Grand potential of free fermions on a three-dimensional net with coordination 4 and 6 at T = 1

The infinite net has sites A, B and C in each cell (r₁,r₂,r₃). The bonds are A–A(1,0,0), A–B, A–B(0,−1,0), A–C(0,0,−1), A–C(0,−1,−1), B–C, B–C(0,−1,0), C–C(1,0,0) and their translates, where a bare letter means cell 0. Spinless fermions hop with the one-particle matrix h, whose elements are −1 on every bond, with site energies 0 on A, C and 2 on B measured from the chemical potential. With Boltzmann's constant 1, bound W = 1/3 − T ln 2 − Ω, where Ω is the grand potential per site.

Bounds are rounded outwards (lower ones down, upper ones up), and the gaps between them come from the printed numbers.

Over h's eigenvalues ε, Ω = ⟨ε⟩/2 − T⟨ln 2cosh(ε/2T)⟩. So W is the mean of g(x) = ln cosh((1/2)√x) over the spectrum of x = h². As a sum of T ln(1 + x/ν²) over Matsubara frequencies ν, g has derivatives of alternating sign. The largest absolute row sum of h is 6, so x ≤ 36.

Summing the squares in a row of hᵏ gives the diagonal of h²ᵏ.
At A and C, h²: 6×1² = 6; h⁴: 6² + 10×2² + 10×1² = 86; h⁶: 4×15² + 2×13² + 4×5² + 7×4² + 12×3² + 18×2² + 10×1² = 1640; h⁸: 86² + 2×46² + 2×44² + 6×42² + 4×28² + 4×26² + 2×22² + 2×12² + 6×10² + 12×9² + 6×8² + 4×7² + 12×6² + 26×4² + 16×3² + 8×2² + 10×1² = 36366.
At B, h²: 2² + 4×1² = 8; h⁴: 8² + 8×2² + 12×1² = 108; h⁶: 24² + 4×15² + 2×8² + 8×4² + 8×3² + 24×2² + 12×1² = 1912; h⁸: 108² + 2×52² + 2×44² + 4×42² + 8×28² + 4×26² + 2×16² + 4×12² + 4×10² + 8×8² + 8×7² + 16×6² + 22×4² + 8×3² + 20×2² + 12×1² = 40460.

For k = 0, 1, …, the moments mₖ = ⟨xᵏ⟩ begin 1, 20/3, 280/3, 5192/3, 113192/3, 915240, 71776024/3, 1980781760/3. The means of (36 − x)xᵏ begin 88/3, 440/3, 4888/3, 73720/3, 443064, 27069896/3.

A Gauss, Radau or Lobatto rule replaces the spectrum by a few weighted nodes with the same moments up to order K, fixing none, one or both ends of x's range as nodes. The others are the roots of a polynomial that is orthogonal under the weight which vanishes at those ends. The rule integrates a Hermite interpolant of g, whose remainder has one sign, so rules with a node at 0 give lower bounds and the others upper bounds.
K = 1: Lobatto gives (22/27) g(0) + (5/27) g(36), so W ≥ 0.427.
   Gauss gives g(20/3), so W ≤ 0.671.
K = 2: Radau gives (11/21) g(0) + (10/21) g(14), so W ≥ 0.571.
   Radau gives (88/93) g(5) + (5/93) g(36) ≈ 0.4981 + 0.1242, so W ≤ 0.623.
K = 3: Lobatto gives 0.4481 g(0) + 0.5304 g(611/55) + 0.02151 g(36) ≈ 0 + 0.5349 + 0.0497, so W ≥ 0.584.
   Gauss, from the roots of 55x² − 1247x + 3180, gives 0.7777 g(2.928) + 0.22231 g(19.744) ≈ 0.2555 + 0.3424, so W ≤ 0.598.
K = 4: Radau, from the roots of 795x² − 25315x + 148028, gives 0.3612 g(0) + 0.533035 g(7.71823) + 0.105809 g(24.1245) ≈ 0 + 0.40310 + 0.18728, so W ≥ 0.5903.
   Radau, from the roots of 33x² − 605x + 1192, gives 0.69608 g(2.2452) + 0.293164 g(16.0881) + 0.01076 g(36) ≈ 0.17942 + 0.39000 + 0.02485, so W ≤ 0.5943.
K = 5: Lobatto, from the roots of 66752x² − 1753915x + 8300407, gives 0.3179 g(0) + 0.5134 g(6.191) + 0.16242 g(20.084) + 0.006282 g(36) ≈ 0 + 0.3238 + 0.2532 + 0.0145, so W ≥ 0.5915.
   Gauss, from the roots of 40096x³ − 1648421x² + 15892221x − 21488324, gives 0.5989 g(1.611) + 0.3471 g(12.18) + 0.05399 g(27.32) ≈ 0.1133 + 0.3755 + 0.1040, so W ≤ 0.5928.

Gaps are relative to the last row's midpoint, W ≈ 0.592, and some odd K are skipped.
K | W ≥ | W ≤ | gap/W
6 | 0.59198 | 0.59236 | 0.064%
7 | 0.59209 | 0.59222 | 0.022%
8 | 0.592134 | 0.592174 | 0.0068%
10 | 0.5921509 | 0.5921553 | 0.00074%
12 | 0.59215279 | 0.59215328 | 8.3×10⁻⁵%
These rules and 14 exact moments took 0.3 s. The high-temperature series begins 5/6 − 35/72 + 649/1080 − 240533/241920 ≈ −0.04612, with growing terms from the second on. Over a range of T, K = 8 gives:
T | W ≥ | W ≤
4 | 0.201270 | 0.201271
2 | 0.369402 | 0.369403
1 | 0.592134 | 0.592174
1/2 | 0.7942 | 0.7967
1/4 | 0.923 | 0.940

Now reverse the hopping's sign on the A–B(0,−1,0) and A–C(0,0,−1) bonds.
At A, h²: 6×1² = 6; h⁴: 6² + 8×2² + 10×1² = 78; h⁶: 6×13² + 4×5² + 4² + 4×3² + 18×2² + 18×1² = 1256.
At B, h²: 2² + 4×1² = 8; h⁴: 8² + 5×2² + 12×1² = 96; h⁶: 24² + 2×13² + 2×11² + 5×4² + 20×2² + 20×1² = 1336.
At C, h²: 6×1² = 6; h⁴: 6² + 7×2² + 10×1² = 74; h⁶: 4×13² + 2×11² + 4×4² + 4×3² + 18×2² + 22×1² = 1112.
The moments become 1, 20/3, 248/3, 3704/3, 61672/3, 369400, …, first differing at m₂. With the same K for both models, it takes K = 4 to prove that this lowers Ω, by W ≥ 0.6012 against the old bound, W ≤ 0.5943.